Electron capture from Li²⁺ (n = 3) into Ne⁹⁺ (n = 8)

An electron in ℝ³ has H = −½Δ − 10/r_A − 3/r_B in atomic units, with A and B fixed R apart. In ξ = (r_A+r_B)/R and η = (r_B−r_A)/R, the level 9lπ of NeLi¹²⁺ has axial angular momentum m = 1, no node in ξ and 7 nodes in η, and 10mπ has one more in η (the names are those of the united atom). How close do their energies E come for 17 ≤ R ≤ 28?

Bounds are rounded outwards (lower ones down, upper ones up). Percentages and the tables' bounds on the gap come from the printed numbers.

A's n = 8 parabolic state with n₁ = 0, n₂ = 6 has E ≈ −25/32 − 3/R − 108/(5R²) − 3672/(25R³), and B's n = 3 state with n₂ = 1 has E ≈ −1/2 − 10/R − 15/R² + 10/R³. To order 1/R these uncertified curves meet at 7/(9/32) = 24.9, and with all their terms at 22.8. Their combinations have 6 + 1 = 7 or 8 nodes in η.

With E = −2p²/R², 2r_Ar_B(H−E) is the sum of X = −∂(ξ²−1)∂ + 1/(ξ²−1) + p²(ξ²−1) − 13Rξ on ξ > 1 and Y = −∂(1−η²)∂ + 1/(1−η²) + p²(1−η²) − 7Rη on |η| < 1. Both levels use X's lowest eigenvalue α, with Y's eighth or ninth β. Those never coincide, so 9lπ and 10mπ can't cross. As α + β grows with p and vanishes at a level, the level is above a trial energy exactly when α + β > 0 there. On Laguerre and Legendre series, X and Y are diagonal plus a sum of squares. Dropping the squares beyond a cut gives exact floors under α and β, and zeroing the coefficients beyond it gives ceilings.
At R = 22.6 and p = 15.8, 9lπ has α ≤ −249.5 and β ≤ 249.3, so α + β ≤ −0.2, and 10mπ has α ≥ −249.6 and β ≥ 250.0, so α + β ≥ 0.4. In Y, 249.6(1−η²) − 158.2η crests at η = −0.32 with the value 274.7, 25.5 above 9lπ's β ≈ 249.2, so the electron has to tunnel from B to A.

At 22.6, cuts at N Laguerre and L Legendre terms give:
N | L | 9lπ | 10mπ | apart by at least | time
2 | 14 | [−2.06, −0.97] | [−1.77, −0.85] | overlap | 9 ms
2 | 16 | [−1.58, −0.97] | [−1.57, −0.90] | overlap | 10 ms
2 | 18 | [−1.26, −0.97] | [−1.03, −0.94] | overlap | 10 ms
3 | 20 | [−1.012, −0.977] | [−0.977, −0.968] | overlap | 10 ms
3 | 23 | [−0.9807, −0.9792] | [−0.9756, −0.9746] | 0.0036 | 10 ms
4 | 26 | [−0.97945, −0.97943] | [−0.97482, −0.97480] | 0.00461 | 10 ms

From 17 to 28 the two trade places. The last column has each one's probability (uncertified) of being on B's side of the crest in Y's potential.
R | 9lπ | 10mπ | gap ≤ | on B
17 | [−1.161, −1.160] | [−1.075, −1.074] | 0.087 | 0.82, 0.24
21.5 | [−1.005, −1.004] | [−0.993, −0.992] | 0.013 | 0.86, 0.14
22.2 | [−0.9877, −0.9876] | [−0.9816, −0.9815] | 0.0062 | 0.70, 0.30
22.6 | [−0.979436, −0.979435] | [−0.974809, −0.974808] | 0.00463 | 0.34, 0.65
23 | [−0.9732, −0.9731] | [−0.9669, −0.9668] | 0.0064 | 0.08, 0.92
23.5 | [−0.967, −0.966] | [−0.957, −0.956] | 0.011 | 0.02, 0.98
28 | [−0.926, −0.925] | [−0.878, −0.877] | 0.049 | <0.01, >0.99

A table says nothing between its rows, but the product RE falls as R grows, by the virial theorem. So on a stretch [x, y] the gap is at least (y × 10mπ's floor at y − x × 9lπ's ceiling at x)/y. For instance,
on [26.7, 28], (26.7×0.935 − 28×0.878)/28 ≥ 0.0135;
on [25.7, 26.7], (25.7×0.943 − 26.7×0.898)/26.7 ≥ 0.00968;
on [24.94, 25.7], (24.94×0.95 − 25.7×0.915)/25.7 ≥ 0.00690;
on [22.645, 22.699], (22.645×0.9786 − 22.699×0.973)/22.699 ≥ 0.00327;
on [22.594, 22.645], (22.594×0.9795 − 22.645×0.974)/22.645 ≥ 0.00329;
on [22.543, 22.594], (22.543×0.9804 − 22.594×0.975)/22.594 ≥ 0.00318;
on [18.7, 19.84], (18.7×1.092 − 19.84×1.021)/19.84 ≥ 0.00825;
on [17, 18.7], (17×1.16 − 18.7×1.042)/18.7 ≥ 0.0125.
31 stretches prove a gap of at least 0.00300, 63 stretches (1.2 s) prove 0.00430, and 121 stretches (2.5 s) prove 0.00455. So the least gap is in [0.00455, 0.00463], which fixes it to 1.8%; its top end is 0.93% of Li²⁺'s n = 3 binding energy.

The slopes of the two series differ by 7/R² − 13.2/R³ − 471/R⁴ = 0.0108 at R = 22.6. With that, Landau–Zener theory (no bound) gives even odds of capture in one passage at the radial speed π(0.00463)²/(2 ln 2 × 0.0108) = 0.0045.